Bounds on the charge gap of a C₁₂H₁₂ hydrocarbon with one square in the extended Hubbard model

The molecule is C₁₂H₁₂, with the SMILES C=CC=C1C=CC1=C(C=C)C=C. Its 12 carbons, numbered in that order, have one π orbital each, and the 12 bonds are 1–2–…–10, 11–12, 4–7 and 8–11. The Hamiltonian is H = −t Σ hᵢⱼ + U Σ nᵢ↑nᵢ↓ + V Σ (nᵢ − 1)(nⱼ − 1), where hᵢⱼ = Σσ (c†ᵢσ cⱼσ + h.c.) hops along a bond. Here t = 1, U = 6 and V = 1 on the bonds, so energies are in units of t.

E(N) is the lowest energy of this finite lattice model with N π electrons and any spin. We bound Δ = E(13) + E(11) − 2E(12), the model's ionization energy less its electron affinity.

Bounds are rounded outwards (lower ones down, upper ones up). Differences and percentages come from the printed numbers.

The Hückel levels are ±2.3726, ±1.7575, ±1.3870, ±1, ±0.4750 and ±0.3640, so 12 free electrons close a shell below a gap of 0.7280. Atom by atom, the frontier orbitals are (0.18, 0.07, −0.16, −0.12, 0.50, 0.30, −0.39, −0.33, 0.14, 0.38, 0.14, 0.38) at −0.3640 and (0.18, −0.07, −0.16, 0.12, 0.50, −0.30, −0.39, 0.33, 0.14, −0.38, 0.14, −0.38) at 0.3640. The interaction alone is least for occupations such as 111111111110, 111111111111 and 211111111111, with 11, 12 and 13 electrons. The graph is bipartite, so particle–hole symmetry gives E(13) = E(11) + 6.

energy | N = 11 | N = 12 | N = 13 | second difference
free electrons | −14.3482 | −14.7122 | −14.3482 | 0.7280
least interaction energy | 0 | 0 | 6 | 6
best determinant found (upper bounds) | −5.522 | −4.473 | 0.478 | 3.902
Lanczos vector (upper bounds) | −7.017 | −5.667 | −1.017 | 3.300

The Lanczos vectors have spins 1/2, 0 and 1/2. To prove Δ > 0, lower bounds on E(11) and E(13) must add up to more than 2×(−5.667) = −11.334. For each N we minimize ⟨H⟩ over moments for which ⟨A†B⟩ is a positive semidefinite matrix and ⟨A†(Σnᵢ − N)⟩ = 0, averaging over the symmetry (9↔11, 10↔12), and verify the dual solution in interval arithmetic. For N = 11 and 13 every multiplet has a member with total Sᶻ = ½, so that is fixed too. Rung 0 draws A and B from 1, cᵢσ, nᵢ, nᵢ↑nᵢ↓, cᵢ↑cᵢ↓ and the spins Sᵢ, and each later rung adds a family, all together with adjoints, spin-rotated images and i ↔ j.

rung | added | most moments | seconds | E(11) ≥ | E(12) ≥ | E(13) ≥ | Δ ≥ | Δ ≤
0 | – | 648 | 0.9 | −15.191 | −14.713 | −9.191 | −13.048 | 21.392
1 | nᵢ↓cᵢ↑ on the 12 atoms | 932 | 1.9 | −10.088 | −7.906 | −4.088 | −2.842 | 7.778
2 | c†ᵢσ cⱼσ′ and cᵢσ cⱼσ′ on the 12 bonds | 2482 | 20 | −8.758 | −6.801 | −2.758 | −0.182 | 5.568
3 | Sᶻᵢcⱼ↑ + S⁻ᵢcⱼ↓ on the 12 bonds | 3434 | 45 | −8.215 | −6.205 | −2.215 | 0.904 | 4.376

Rung 3 is the first to prove Δ > 0. By the last, 12 electrons are favoured over both 11 and 13 for every chemical potential between −5.667 + 8.215 = 2.548 and −2.215 + 5.667 = 3.452. From rung 3 on, the interaction provably widens the free gap of 0.7280. The last brackets on the three energies are 1.198, 0.538 and 1.198 wide, which makes that on Δ 3.472 wide, or 105% of the trial states' |Δ|.

Rung 2 gives these bounds when it is told less about the sector.

rung 2 with | E(11) ≥ | E(12) ≥ | E(13) ≥ | Δ ≥ | Δ ≤
no condition on Sᶻ | −8.837 | −6.801 | −2.837 | −0.340 | 5.568
only ⟨Σnᵢ⟩ = N | −8.837 | −6.801 | −2.837 | −0.340 | 5.568

These are some of the last rung's uncertified moments, with the symmetry-averaged trial states' in brackets.

moment | N = 11 | N = 12 | N = 13
⟨n₁⟩ | 0.948 (0.990) | 1.000 (1.000) | 1.052 (1.010)
⟨n₂⟩ | 0.924 (0.988) | 1.000 (1.000) | 1.075 (1.012)
⟨n₃⟩ | 0.899 (0.964) | 1.000 (1.000) | 1.101 (1.036)
⟨n₄⟩ | 0.892 (0.963) | 1.000 (1.000) | 1.108 (1.037)
⟨n₅⟩ | 0.902 (0.913) | 1.000 (1.000) | 1.098 (1.087)
⟨n₆⟩ | 0.901 (0.942) | 1.000 (1.000) | 1.099 (1.058)
⟨n₇⟩ | 0.891 (0.804) | 1.000 (1.000) | 1.109 (1.196)
Σ⟨nᵢ↑nᵢ↓⟩ | 0.621 (0.711) | 0.863 (0.838) | 1.621 (1.711)

For other values of V rung 2 gives:

V | E(11) | E(12) | E(13) | Δ ≥ | trial Δ | Δ ≤
0 | [−7.853, −6.354] | [−6.080, −4.970] | [−1.853, −0.354] | 0.234 | 3.232 | 5.452
0.75 | [−8.507, −6.829] | [−6.599, −5.476] | [−2.507, −0.829] | −0.062 | 3.294 | 5.540
1.5 | [−9.317, −7.455] | [−7.260, −6.091] | [−3.317, −1.455] | −0.452 | 3.272 | 5.610
3 | [−12.634, −10.806] | [−10.334, −8.289] | [−6.634, −4.806] | −2.690 | 0.966 | 5.056
6 | [−39.062, −38.027] | [−38.244, −38.022] | [−33.062, −32.027] | 3.920 | 5.990 | 6.434